Testing a trial state with one node for a three-term power-law potential in three dimensions

(a) A particle in three dimensions has H = −∇² + V with V = r²/4 + r/4 − 16/r (ħ²/2m = 1). E₀ < E₁ < … are its levels among radial states. Here ∇²ψ = ψ″ + 2ψ′/r, with weight r². The state ψ = (r − 1/8)φ with φ = e^(−8r) has as many nodes as the eigenfunction of E₁, and mean energy C. Prove or refute the claim E₁ ≤ C.
(b) As in (a), with V = r² + r/4 − 16/r.
(c) As in (a), with V = 9r² + r/4 − 16/r.

Bounds are rounded outwards (lower ones down, upper ones up), and C is rounded towards E₁. Gaps and percentages come from the rounded numbers as printed.

(a) The variational principle covers the trial state only if it is orthogonal to the exact lowest state. Here ψ′/φ = 2 − 8r. Averaging over the normalized φ², ⟨rⁿ⁺¹⟩/⟨rⁿ⟩ = (n + 3)/16, so ⟨1/r⟩ = 8, ⟨r⟩ = 3/16, ⟨r²⟩ = 3/64, ⟨r³⟩ = 15/1024 and ⟨r⁴⟩ = 45/8192. Then
  norm = ⟨r² − r/4 + 1/64⟩ = 3/64 − 3/64 + 1/64 = 1/64
  kinetic = ⟨64r² − 32r + 4⟩ = 3 − 6 + 4 = 1
  potential = ⟨r⁴/4 + 3r³/16 − 15r²/256 − 4095r/256 + 4 − 1/(4r)⟩ = 45/32768 + 45/16384 − 45/16384 − 12285/4096 + 4 − 2 = −32699/32768
so C = (1 − 32699/32768)/(1/64) = 69/512 > 0.1347.

The Coulomb potential V₀ = −81/(5r) has levels eₙ = −6561/(100(n + 1)²). Since
  r(V − V₀ − 57/100) = r³/4 + r²/4 − 57r/100 + 1/5 = (r − 3/5)²(r/4 + 11/20) + 1/500 ≥ 0
min–max gives E₁ ≥ −6561/400 + 57/100 = −6333/400.

A second Ritz value is always an upper bound. Take φ = e^(−4r) and the orthogonal χ = (r − 3/8)φ. Matrix elements are taken as (g, Hh) = ∫(g′h′ + Vgh). Averaging over the normalized φ², ⟨rⁿ⁺¹⟩/⟨rⁿ⟩ = (n + 3)/8, so ⟨1/r⟩ = 4, ⟨r⟩ = 3/8, ⟨r²⟩ = 3/16, ⟨r³⟩ = 15/128 and ⟨r⁴⟩ = 45/512. Then
  (φ, Hφ) = ⟨r²/4 + r/4 + 16 − 16/r⟩ = 3/64 + 3/32 + 16 − 64 = −3063/64
  (φ, Hχ) = ⟨r³/4 + 5r²/32 + 509r/32 − 26 + 6/r⟩ = 15/512 + 15/512 + 1527/256 − 26 + 24 = 515/128
  (χ, Hχ) = ⟨r⁴/4 + r³/16 + 4057r²/256 − 9207r/256 + 73/4 − 9/(4r)⟩ = 45/2048 + 15/2048 + 12171/4096 − 27621/2048 + 73/4 − 9 = −5063/4096
  ‖χ‖² = ⟨r² − 3r/4 + 9/64⟩ = 3/16 − 9/32 + 9/64 = 3/64
The Ritz values solve (E + 3063/64)(E + 5063/192) = 265225/768, so E₀ ≤ −3563/96 − √((2063/192)² + 265225/768) < −58.5807 and E₁ ≤ −3563/96 + √((2063/192)² + 265225/768) < −15.6484. That is less than C, so the claim is true here.

So −15.8325 ≤ E₁ ≤ −15.6484, a gap of 0.38% of the spacing E₁ − E₀ (48.3). Numerically (uncertified) E₁ ≈ −15.65236. On the same scale the lower bound misses it by 0.37%, and the upper by 0.0082%.

(b) Here ψ′/φ = 2 − 8r. Averaging over the normalized φ², ⟨rⁿ⁺¹⟩/⟨rⁿ⟩ = (n + 3)/16, so ⟨1/r⟩ = 8, ⟨r⟩ = 3/16, ⟨r²⟩ = 3/64 and ⟨r⁴⟩ = 45/8192. Then
  norm = ⟨r² − r/4 + 1/64⟩ = 3/64 − 3/64 + 1/64 = 1/64
  kinetic = ⟨64r² − 32r + 4⟩ = 3 − 6 + 4 = 1
  potential = ⟨r⁴ − 3r²/64 − 4095r/256 + 4 − 1/(4r)⟩ = 45/8192 − 9/4096 − 12285/4096 + 4 − 2 = −8159/8192
so C = (1 − 8159/8192)/(1/64) = 33/128 > 0.257.

Let ξ = P exp(−∫W dr) have one node. States that vanish at ξ's node form a subspace of codimension one, on which Barta's argument works on each side, so E₁ ≥ inf U with U = Hξ/ξ = V + div W − W² + (2WP′ − ∇²P)/P and div W = W′ + 2W/r. W is chosen to cancel the pole, and primes mean d/dr. Take P = r − 49/200 and W = 200/49. Then
  2WP′ − ∇²P = 400/49 − 2/r = (400/(49r))(r − 49/200)
  V + div W − W² = r² + r/4 − 40000/2401 − 384/(49r)
  U = r² + r/4 − 40000/2401 + 16/(49r)
  r(U + 47/3) = r³ + r²/4 − 7153r/7203 + 16/49 = (r − 1/2)²(r + 5/4) + 50r/7203 + 11/784 ≥ 0
so E₁ ≥ −47/3 > −15.667.

Take φ = e^(−4r) and the orthogonal χ = (r − 3/8)φ. Averaging over the normalized φ², ⟨rⁿ⁺¹⟩/⟨rⁿ⟩ = (n + 3)/8, so ⟨1/r⟩ = 4, ⟨r⟩ = 3/8, ⟨r²⟩ = 3/16, ⟨r³⟩ = 15/128 and ⟨r⁴⟩ = 45/512. Then
  (φ, Hφ) = ⟨r² + r/4 + 16 − 16/r⟩ = 3/16 + 3/32 + 16 − 64 = −1527/32
  (φ, Hχ) = ⟨r³ − r²/8 + 509r/32 − 26 + 6/r⟩ = 15/128 − 3/128 + 1527/256 − 26 + 24 = 1039/256
  (χ, Hχ) = ⟨r⁴ − r³/2 + 1021r²/64 − 9207r/256 + 73/4 − 9/(4r)⟩ = 45/512 − 15/256 + 3063/1024 − 27621/2048 + 73/4 − 9 = −2491/2048
  ‖χ‖² = ⟨r² − 3r/4 + 9/64⟩ = 3/16 − 9/32 + 9/64 = 3/64
The Ritz values solve (E + 1527/32)(E + 2491/96) = 1079521/3072, so E₀ ≤ −221/6 − √((1045/96)² + 1079521/3072) < −58.510 and E₁ ≤ −221/6 + √((1045/96)² + 1079521/3072) < −15.156. That is less than C, so the claim is true here.

So −15.667 ≤ E₁ ≤ −15.156, a gap of 1.0% of the spacing E₁ − E₀ (48.7). Numerically (uncertified) E₁ ≈ −15.1874. On the same scale the lower bound misses it by 0.98%, and the upper by 0.064%.

(c) Here ψ′/φ = 2 − 8r. Averaging over the normalized φ², ⟨rⁿ⁺¹⟩/⟨rⁿ⟩ = (n + 3)/16, so ⟨1/r⟩ = 8, ⟨r⟩ = 3/16, ⟨r²⟩ = 3/64, ⟨r³⟩ = 15/1024 and ⟨r⁴⟩ = 45/8192. Then
  norm = ⟨r² − r/4 + 1/64⟩ = 3/64 − 3/64 + 1/64 = 1/64
  kinetic = ⟨64r² − 32r + 4⟩ = 3 − 6 + 4 = 1
  potential = ⟨9r⁴ − 2r³ + 5r²/64 − 4095r/256 + 4 − 1/(4r)⟩ = 405/8192 − 15/512 + 15/4096 − 12285/4096 + 4 − 2 = −7991/8192
so C = (1 − 7991/8192)/(1/64) = 201/128 > 1.57.

The Coulomb potential V₀ = −18/r has levels eₙ = −81/(n + 1)². Since
  r(V − V₀ − 25/4) = 9r³ + r²/4 − 25r/4 + 2 = (r − 1/2)²(9r + 7) + (9/4)(r − 1/3)² ≥ 0
min–max gives E₁ ≥ −81/4 + 25/4 = −14.

Take φ = e^(−9r/2) and the orthogonal χ = (r − 1/3)φ. Averaging over the normalized φ², ⟨rⁿ⁺¹⟩/⟨rⁿ⟩ = (n + 3)/9, so ⟨1/r⟩ = 9/2, ⟨r⟩ = 1/3, ⟨r²⟩ = 4/27, ⟨r³⟩ = 20/243 and ⟨r⁴⟩ = 40/729. Then
  (φ, Hφ) = ⟨9r² + r/4 + 81/4 − 16/r⟩ = 4/3 + 1/12 + 81/4 − 72 = −151/3
  (φ, Hχ) = ⟨9r³ − 11r²/4 + 121r/6 − 109/4 + 16/(3r)⟩ = 20/27 − 11/27 + 121/18 − 109/4 + 24 = 137/36
  (χ, Hχ) = ⟨9r⁴ − 23r³/4 + 253r²/12 − 1385r/36 + 203/12 − 16/(9r)⟩ = 40/81 − 115/243 + 253/81 − 1385/108 + 203/12 − 8 = −371/486
  ‖χ‖² = ⟨r² − 2r/3 + 1/9⟩ = 4/27 − 2/9 + 1/9 = 1/27
The Ritz values solve (E + 151/3)(E + 371/18) = 18769/48, so E₀ ≤ −1277/36 − √((535/36)² + 18769/48) < −60.20 and E₁ ≤ −1277/36 + √((535/36)² + 18769/48) < −10.73. That is less than C, so the claim is true here.

So −14.00 ≤ E₁ ≤ −10.73, a gap of 6.2% of the spacing E₁ − E₀ (52.5). Numerically (uncertified) E₁ ≈ −11.063. On the same scale the lower bound misses it by 5.6%, and the upper by 0.63%.